Temple and Schur bounds for Mn₃Fe₂ as a 5-site fragment of the triangular lattice

Sites 1, 2 are Fe³⁺ (s = 5/2); sites 3, 4, 5 are Mn³⁺ (s = 2). H = Σ J Sᵢ·Sⱼ over 5 bonds (model values, cm⁻¹):
J = 20 on 1–3, 1–4, 2–5
J = −4 on 3–4, 4–5
Bound E(S), the lowest energy of total spin S, and find the ground state's spin.

Bounds are rounded outwards (lower ones down, upper ones up), and the squared elements w and the terms of Schur's sum are rounded up. Errors and differences come from the printed numbers.

With S(…) summing spins, H is H₀ = −4 S₃·S₄ + 20 S₁·S(3,4) + 20 S₂·S₅ plus V = −4 S₄·S₅. If S(3,4), S(1,3,4) and S(2,5) have spins a, b and c, H₀ has Kambe's levels ε = −12 a(a+1) + 10 b(b+1) + 10 c(c+1) − 211. Also −4 S₄·S₅ ≥ −4×2×2 = −16.

By Weyl, a sector's nth level is at least its nth ε − 16; ρ is this bound for n = 2. Its first Kambe state has ⟨H⟩ = η ≥ E, where each bond of V adds J × projection factors × the dot product of the groups it joins. V's squared elements w to other states follow from 6j symbols, and only nonzero ones are listed. Temple gives E ≥ η − Σw/(ρ − η) if η < ρ. The Schur complement gives E ≥ L if L < ρ and Σ w/(ε − 16 − L) ≤ η − L.

S = 1, 51 multiplets: (a, b, c) = (4, 3/2, 1/2) at ε = −406, (4, 3/2, 3/2) at −376, (3, 1/2, 1/2) at −340, (4, 3/2, 5/2) at −326, …
  η = −406 − 4×(−4/3)×(−5/4) = −1238/3, between −412.667 and −412.666, and ρ = −392.
  To (4, 3/2, 3/2) at −376: w = 4²×35/9 < 62.23
  To (3, 1/2, 1/2) at −340: w = 4²×16/21 < 12.2
  To (4, 5/2, 3/2) at −326: w = 4²×35/12 < 46.67
  To (3, 1/2, 3/2) at −310: w = 4²×1/6 < 2.667
  To (3, 3/2, 1/2) at −310: w = 4²×5/21 < 3.81
  To (3, 3/2, 3/2) at −280: w = 4²×1/3 < 5.334
  To (3, 5/2, 3/2) at −230: w = 4²×1/12 < 1.334
  Temple: E ≥ −412.667 − 134.245/20.666 ≥ −419.17.
  Schur: L = −416.2 works, as 62.23/24.2 + 12.2/60.2 + 46.67/74.2 + 2.667/90.2 + 3.81/90.2 + 5.334/120.2 + 1.334/170.2 ≤ 2.572 + 0.203 + 0.629 + 0.03 + 0.043 + 0.045 + 0.008 = 3.53 ≤ 3.533.

S = 2, 75 multiplets: (a, b, c) = (4, 3/2, 1/2) at ε = −406, (4, 3/2, 3/2) at −376, (4, 5/2, 1/2) at −356, (4, 3/2, 5/2) at −326, …
  η = −406 − 4×(−4/3)×(3/4) = −402, and ρ = −392.
  To (4, 3/2, 3/2) at −376: w = 4²×7 = 112
  To (4, 5/2, 1/2) at −356: w = 4²×8/9 < 14.223
  To (4, 5/2, 3/2) at −326: w = 4²×49/36 < 21.778
  To (3, 1/2, 3/2) at −310: w = 4²×3/2 = 24
  To (3, 3/2, 1/2) at −310: w = 4²×3/35 < 1.3715
  To (3, 3/2, 3/2) at −280: w = 4²×3/5 = 9.6
  To (3, 5/2, 1/2) at −260: w = 4²×8/315 < 0.40635
  To (3, 5/2, 3/2) at −230: w = 4²×7/180 < 0.62223
  Temple: E ≥ −402 − 184.00108/10 ≥ −420.41.
  Schur: L = −409.5 works, as 112/17.5 + 14.223/37.5 + 21.778/67.5 + 24/83.5 + 1.3715/83.5 + 9.6/113.5 + 0.40635/133.5 + 0.62223/163.5 ≤ 6.4 + 0.3793 + 0.3227 + 0.2875 + 0.0165 + 0.0846 + 0.0031 + 0.0039 = 7.4976 ≤ 7.5.

Diagonalization certifies −414.95900 ≤ E(1) ≤ −414.95899. Errors from that upper end, relative to η − E ≈ −412.666 + 414.95899 = 2.29299, with Schur and Ritz keeping the lowest Kambe states exactly:
  Weyl: ≥ −422 (307%)
  Temple: ≥ −419.17 (184%)
  1 state: ≥ −416.2 (54%), ≤ −412.666 (100%)
  2 states: ≥ −415.14 (7.9%), ≤ −414.23 (32%)
  3 states: ≥ −415.12 (7.0%), ≤ −414.31 (28%)
  5 states: ≥ −414.976 (0.74%), ≤ −414.83 (5.6%)
  9 states: ≥ −414.9605 (0.066%), ≤ −414.946 (0.57%)
  17 states: ≥ −414.95909 (<0.01%), ≤ −414.95812 (0.038%)
Second-order perturbation theory, −412.666 − 62.23/30 − 12.2/66 − 46.67/80 − 2.667/96 − 3.81/96 − 5.334/126 − 1.334/176 ≈ −415.63, is too low by 29% of η − E.

For other spins Weyl gives E(0) ≥ −392 from (4, 3/2, 3/2), E(3) ≥ −392 from (4, 3/2, 3/2), E(4) ≥ −342 from (4, 3/2, 5/2), and no less for the rest. So S = 1 is lowest, by between −409.5 + 414.95899 = 5.45899 and −402 + 414.959 = 12.959 cm⁻¹.